From DQG towards DQG+T1+T2, one inequality at a time: pentalene (C₈H₆), (8e, 8o)

The model geometry is planar C2h, with these bond lengths in Å: C1–C2, C5–C6 1.35; C1–C8, C4–C5 1.47; C2–C3, C6–C7 1.46; C3–C4, C7–C8 1.35; C3–C7 1.46; C1–H1, C5–H4 1.08; C2–H2, C6–H5 1.07; C4–H3, C8–H6 1.08. Angles: C4–C3–C2 145°, C7–C3–C2 107°, H2–C2–C3 125°, H3–C4–C3 129°, H1–C1–C2 127°. H is the Coulomb Hamiltonian of 8 electrons in the 8 natural orbitals of a ¹Ag CASSCF/6-31G solution, with 23 inner orbitals (10 ag, 2 bg, 1 au, 10 bu) kept full. This finite model is defined by its integrals in double precision, and its lower bounds say nothing about the continuum.

Orbitals (C2h labels; main atomic weights):
1 (ag): σ(C–C); C2/C6 2p 34%, C3/C7 2s 30%, C3/C7 2p 27%
2 (bu): σ(C2–C3, C6–C7); C2/C6 2p 39%, C3/C7 2p 35%
3 (au): π(C–C); C3/C7 2p 70%, C4/C8 2p 24%
4 (ag): σ(C3–C7); C3/C7 2p 81%, C2/C6 2p 9%
5 (bu): σ*(C3–C7); C3/C7 2p 70%, C3/C7 2s 25%
6 (bg): π*(C–C); C3/C7 2p 62%, C4/C8 2p 18%
7 (bu): σ*(C2–C3, C6–C7); C2/C6 2p 33%, C3/C7 2p 24%, C3/C7 2s 21%
8 (ag): σ*(C2–C3, C6–C7); C3/C7 2p 31%, C2/C6 2p 29%, C3/C7 2s 21%

The determinant Φ with occupations |22220000⟩ lies at −306.2254 hartree. E is H's lowest singlet eigenvalue, in millihartree (mEh) from there, and −E will be called the correlation energy. Starting from the DQG lower bound, how much does each short violated inequality of type T1 or T2 buy?

Energy bounds are rounded outwards (lower ones down, upper ones up). The gaps and percentages that follow come from the printed numbers.

⟨H⟩ is linear in the one- and two-electron density matrices (the moments), so its minimum under conditions that every state obeys is a lower bound, here certified in interval arithmetic. The minimizing moments are called the optimum. With annihilators a, occupations n = a†a and their total N, ⟨B†B⟩ ≥ 0 for any linear combination B of monomials aa (D), a†a† (Q) or a†a (G). For aaa (T1) or a†aa (T2), the three-electron terms cancel in ⟨B†B + BB†⟩ ≥ 0. The moments are spin-invariant, and obey the sum rules ⟨X(N − 8)⟩ = ⟨XS_z⟩ = 0 for X = 1 or a†a.

Full CI (480 ¹Ag functions) gives a state Ψ with the leading weights |22220000⟩ 0.967, |22111100⟩ 0.0056, |11220011⟩ 0.0044, |22202000⟩ 0.0042, |22020200⟩ 0.0036, |21210011⟩ 0.0019 and occupations 1.986, 1.985, 1.984, 1.977, 0.021, 0.016, 0.016, 0.015. Ψ proves E ≤ −65.9815 and is numerically exact, so a lower bound's gap to that is its own slack. DQG gives E ≥ −71.40, a gap of 8.2% of the correlation energy, and DQG+T1+T2 gives E ≥ −66.1070 (0.19%, in 2.5 s). Each step below finds a few monomials that expose a violation in the last optimum, imposes the condition on all their combinations (a small block of its matrix), and minimizes again. Progress is given as a share of the way from DQG to DQG+T1+T2. Moments are uncertified, and those of the DQG optimum include the occupations 1.983, 1.984, 1.981, 1.977, 0.023, 0.019, 0.017, 0.016.

Step 1. The optimum violates T1 on orbitals 1 [σ(C–C)], 2 [σ(C2–C3, C6–C7)], 4 [σ(C3–C7)] and 7, 8 [σ*(C2–C3, C6–C7)]. Take B₁ = a₈↓a₄↑a₁↑ and B₂ = a₇↓a₄↑a₂↑ (braces are anticommutators).
rounded mean of | Ψ | DQG
{B₁†, B₁} = n₁↑n₄↑n₈↓ + (1−n₁↑)(1−n₄↑)(1−n₈↓) = 1 − n₁↑ − n₄↑ − n₈↓ + n₁↑n₄↑ + n₁↑n₈↓ + n₄↑n₈↓ | 0.0038 | 0.0028
{B₂†, B₂} = n₂↑n₄↑n₇↓ + (1−n₂↑)(1−n₄↑)(1−n₇↓) | 0.0032 | −0.0001
{B₁†, B₂} = [n₄↑ + (1−n₄↑)]a†₁↑a†₈↓a₇↓a₂↑ = a†₁↑a†₈↓a₇↓a₂↑ | 0.0029 | 0.0018
The last column's −0.0001 for B₂ is already impossible, and the cross term makes it worse. For B = B₁ − 2B₂, ⟨B†B + BB†⟩ = 0.0028 − 4×0.0001 − 4×0.0018 = −0.0048, against 0.0050 in Ψ. Then E ≥ −71.37, up by 0.03, and 0.6% of the way.

Step 2. The optimum violates T1 on orbitals 3 [π(C–C)] and 6 [π*(C–C)]. For B = a₆↑a₃↓a₃↑, {B†, B} = n₃↑n₃↓n₆↑ + (1−n₃↑)(1−n₃↓)(1−n₆↑) = 1 − n₃↑ − n₃↓ − n₆↑ + n₃↑n₃↓ + n₃↑n₆↑ + n₃↓n₆↑ has the mean 0.0003 in Ψ, but −0.0006 in that optimum. Then E ≥ −71.35, up by 0.02, and 0.9% of the way.

Step 3. The optimum violates T1 on orbitals 2 [σ(C2–C3, C6–C7)], 4 [σ(C3–C7)], 5 [σ*(C3–C7)] and 7, 8 [σ*(C2–C3, C6–C7)]. Take B₁ = a₇↓a₅↑a₂↑ and B₂ = a₈↓a₅↑a₄↑.
rounded mean of | Ψ | after step 2
{B₁†, B₁} = n₂↑n₅↑n₇↓ + (1−n₂↑)(1−n₅↑)(1−n₇↓) = 1 − n₂↑ − n₅↑ − n₇↓ + n₂↑n₅↑ + n₂↑n₇↓ + n₅↑n₇↓ | 0.0045 | 0.0031
{B₂†, B₂} = n₄↑n₅↑n₈↓ + (1−n₄↑)(1−n₅↑)(1−n₈↓) | 0.0017 | 0.0001
{B₁†, B₂} = [n₅↑ + (1−n₅↑)]a†₂↑a†₇↓a₈↓a₄↑ = a†₂↑a†₇↓a₈↓a₄↑ | −0.0019 | −0.0016
In the last column the cross term's size exceeds the Cauchy–Schwarz limit √(0.0031×0.0001) = 0.0006. For B = B₁ + 2B₂, ⟨B†B + BB†⟩ = 0.0031 + 4×0.0001 − 4×0.0016 = −0.0029, against 0.0037 in Ψ. Then E ≥ −71.34, up by 0.01, and 1.1% of the way.

Step 4. The optimum violates T2 on orbitals 3 [π(C–C)], 5 [σ*(C3–C7)], 6 [π*(C–C)] and 7 [σ*(C2–C3, C6–C7)]. Take B₁ = a†₅↓a₆↑a₃↑ and B₂ = a†₇↓a₆↑a₃↑.
rounded mean of | Ψ | after step 3
{B₁†, B₁} = n₃↑(1−n₅↓)n₆↑ + (1−n₃↑)n₅↓(1−n₆↑) = n₅↓ − n₃↑n₅↓ + n₃↑n₆↑ − n₅↓n₆↑ | 0.0005 | 0.0005
{B₂†, B₂} = n₃↑n₆↑(1−n₇↓) + (1−n₃↑)(1−n₆↑)n₇↓ | 0.0005 | 0.0000
{B₁†, B₂} = −[n₃↑n₆↑ − (1−n₃↑)(1−n₆↑)]a†₇↓a₅↓ = (1 − n₃↑ − n₆↑)a†₇↓a₅↓ | 0.0000 | 0.0009
In the last column B₂ has a mean square of about zero, which by Cauchy–Schwarz leaves no room for such a cross term. For B = B₁ − B₂, ⟨B†B + BB†⟩ = 0.0005 + 0.0000 − 2×0.0009 = −0.0013, against 0.0010 in Ψ. Then E ≥ −71.32, up by 0.02, and 1.5% of the way.

Step 5. The optimum violates T1 on orbitals 1 [σ(C–C)], 4 [σ(C3–C7)], 5 [σ*(C3–C7)] and 7 [σ*(C2–C3, C6–C7)]. Take B₁ = a₅↑a₁↓a₁↑, B₂ = a₇↑a₄↓a₄↑ and B₃ = a₅↑a₄↑a₁↓, with {B₁†, B₂} = 0.
rounded mean of | Ψ | after step 4
{B₁†, B₁} = n₁↑n₁↓n₅↑ + (1−n₁↑)(1−n₁↓)(1−n₅↑) = 1 − n₁↑ − n₁↓ − n₅↑ + n₁↑n₁↓ + n₁↑n₅↑ + n₁↓n₅↑ | 0.0098 | 0.0110
{B₂†, B₂} = n₄↑n₄↓n₇↑ + (1−n₄↑)(1−n₄↓)(1−n₇↑) | 0.0100 | 0.0090
{B₃†, B₃} = n₁↓n₄↑n₅↑ + (1−n₁↓)(1−n₄↑)(1−n₅↑) | 0.0020 | 0.0007
{B₁†, B₃} = −[n₁↓n₅↑ − (1−n₁↓)(1−n₅↑)]a†₁↑a₄↑ = (1 − n₁↓ − n₅↑)a†₁↑a₄↑ | 0.0035 | 0.0030
{B₂†, B₃} = −[n₄↑ + (1−n₄↑)]a†₄↓a†₇↑a₅↑a₁↓ = −a†₄↓a†₇↑a₅↑a₁↓ | −0.0015 | −0.0028
For B = B₁ − B₂ − 3B₃, the last column gives ⟨B†B + BB†⟩ = 0.0110 + 0.0090 + 9×0.0007 − 6×0.0030 − 6×0.0028 = −0.0085, against 0.0078 in Ψ. Then E ≥ −71.30, up by 0.02, and 1.9% of the way.

Step 6. The optimum violates T2 on orbitals 2 [σ(C2–C3, C6–C7)], 3 [π(C–C)], 6 [π*(C–C)] and 7, 8 [σ*(C2–C3, C6–C7)]. Take B₁ = a†₈↓a₆↑a₂↑, B₂ = a†₈↓a₈↑a₃↑ and B₃ = a†₇↓a₇↑a₃↑, with {B₁†, B₃} = 0.
rounded mean of | Ψ | after step 5
{B₁†, B₁} = n₂↑n₆↑(1−n₈↓) + (1−n₂↑)(1−n₆↑)n₈↓ = n₈↓ + n₂↑n₆↑ − n₂↑n₈↓ − n₆↑n₈↓ | 0.0105 | 0.0108
{B₂†, B₂} = n₃↑n₈↑(1−n₈↓) + (1−n₃↑)(1−n₈↑)n₈↓ | 0.0045 | 0.0032
{B₃†, B₃} = n₃↑n₇↑(1−n₇↓) + (1−n₃↑)(1−n₇↑)n₇↓ | 0.0042 | 0.0025
{B₁†, B₂} = [(1−n₈↓) + n₈↓]a†₂↑a†₆↑a₈↑a₃↑ = a†₂↑a†₆↑a₈↑a₃↑ | −0.0034 | −0.0045
{B₂†, B₃} = [n₃↑ + (1−n₃↑)]a†₇↓a†₈↑a₈↓a₇↑ = a†₇↓a†₈↑a₈↓a₇↑ | −0.0032 | −0.0029
For B = B₁ + 2B₂ + 2B₃, the last column gives ⟨B†B + BB†⟩ = 0.0108 + 4×0.0032 + 4×0.0025 − 4×0.0045 − 8×0.0029 = −0.0076, against 0.0061 in Ψ. Then E ≥ −71.30, with no visible gain.

Step 7. The optimum violates T2 on orbitals 2 [σ(C2–C3, C6–C7)], 3 [π(C–C)], 6 [π*(C–C)] and 7, 8 [σ*(C2–C3, C6–C7)]. Take B₁ = a†₇↓a₆↑a₂↑, B₂ = a†₈↓a₇↑a₃↑ and B₃ = a†₇↓a₈↑a₃↑, with {B₁†, B₂} = 0.
rounded mean of | Ψ | after step 6
{B₁†, B₁} = n₂↑n₆↑(1−n₇↓) + (1−n₂↑)(1−n₆↑)n₇↓ = n₇↓ + n₂↑n₆↑ − n₂↑n₇↓ − n₆↑n₇↓ | 0.0105 | 0.0116
{B₂†, B₂} = n₃↑n₇↑(1−n₈↓) + (1−n₃↑)(1−n₇↑)n₈↓ | 0.0046 | 0.0024
{B₃†, B₃} = n₃↑(1−n₇↓)n₈↑ + (1−n₃↑)n₇↓(1−n₈↑) | 0.0042 | 0.0021
{B₁†, B₃} = [(1−n₇↓) + n₇↓]a†₂↑a†₆↑a₈↑a₃↑ = a†₂↑a†₆↑a₈↑a₃↑ | −0.0034 | −0.0044
{B₂†, B₃} = −[n₃↑ + (1−n₃↑)]a†₇↑a†₇↓a₈↓a₈↑ = −a†₇↑a†₇↓a₈↓a₈↑ | −0.0033 | −0.0024
For B = B₁ + B₂ + 2B₃, the last column gives ⟨B†B + BB†⟩ = 0.0116 + 0.0024 + 4×0.0021 − 4×0.0044 − 4×0.0024 = −0.0048, against 0.0051 in Ψ. Then E ≥ −71.26, up by 0.04, and 2.6% of the way.

Step 8. The optimum violates T1 on orbitals 2 [σ(C2–C3, C6–C7)], 3 [π(C–C)] and 6 [π*(C–C)]. Take B₁ = a₆↑a₂↓a₂↑ and B₂ = a₆↑a₃↓a₃↑.
rounded mean of | Ψ | after step 7
{B₁†, B₁} = n₂↑n₂↓n₆↑ + (1−n₂↑)(1−n₂↓)(1−n₆↑) = 1 − n₂↑ − n₂↓ − n₆↑ + n₂↑n₂↓ + n₂↑n₆↑ + n₂↓n₆↑ | 0.0104 | 0.0113
{B₂†, B₂} = n₃↑n₃↓n₆↑ + (1−n₃↑)(1−n₃↓)(1−n₆↑) | 0.0003 | 0.0000
{B₁†, B₂} = [n₆↑ + (1−n₆↑)]a†₂↑a†₂↓a₃↓a₃↑ = a†₂↑a†₂↓a₃↓a₃↑ | 0.0008 | 0.0026
In the last column B₂ has a mean square of about zero, which by Cauchy–Schwarz leaves no room for such a cross term. For B = B₁ − 3B₂, ⟨B†B + BB†⟩ = 0.0113 + 9×0.0000 − 6×0.0026 = −0.0043, against 0.0083 in Ψ. Then E ≥ −71.24, up by 0.02, and 3.0% of the way.

Some later steps, taken in the same way:
step | type | the block's lowest eigenvalue | E ≥ | of the way | gap over −E
10 | T2 | −0.00045 | −71.23 | 3.2% | 8.0%
15 | T1 | −0.00034 | −71.15 | 4.7% | 7.8%
20 | T1 | −0.00054 | −71.09 | 5.9% | 7.7%
30 | T2 | −0.00034 | −70.93 | 8.9% | 7.5%
40 | T1 | −0.00015 | −70.81 | 11% | 7.3%

At step 10, withdrawing the block of step 1, 2, 3, 4, 5, 6, 7 or 8 would cost 0.03, under 0.01, 0.01, under 0.01, 0.04, 0.04, 0.04 or 0.02 mEh. After step 40, the whole matrices still have an eigenvalue of −0.0022 in T1 and −0.0033 in T2.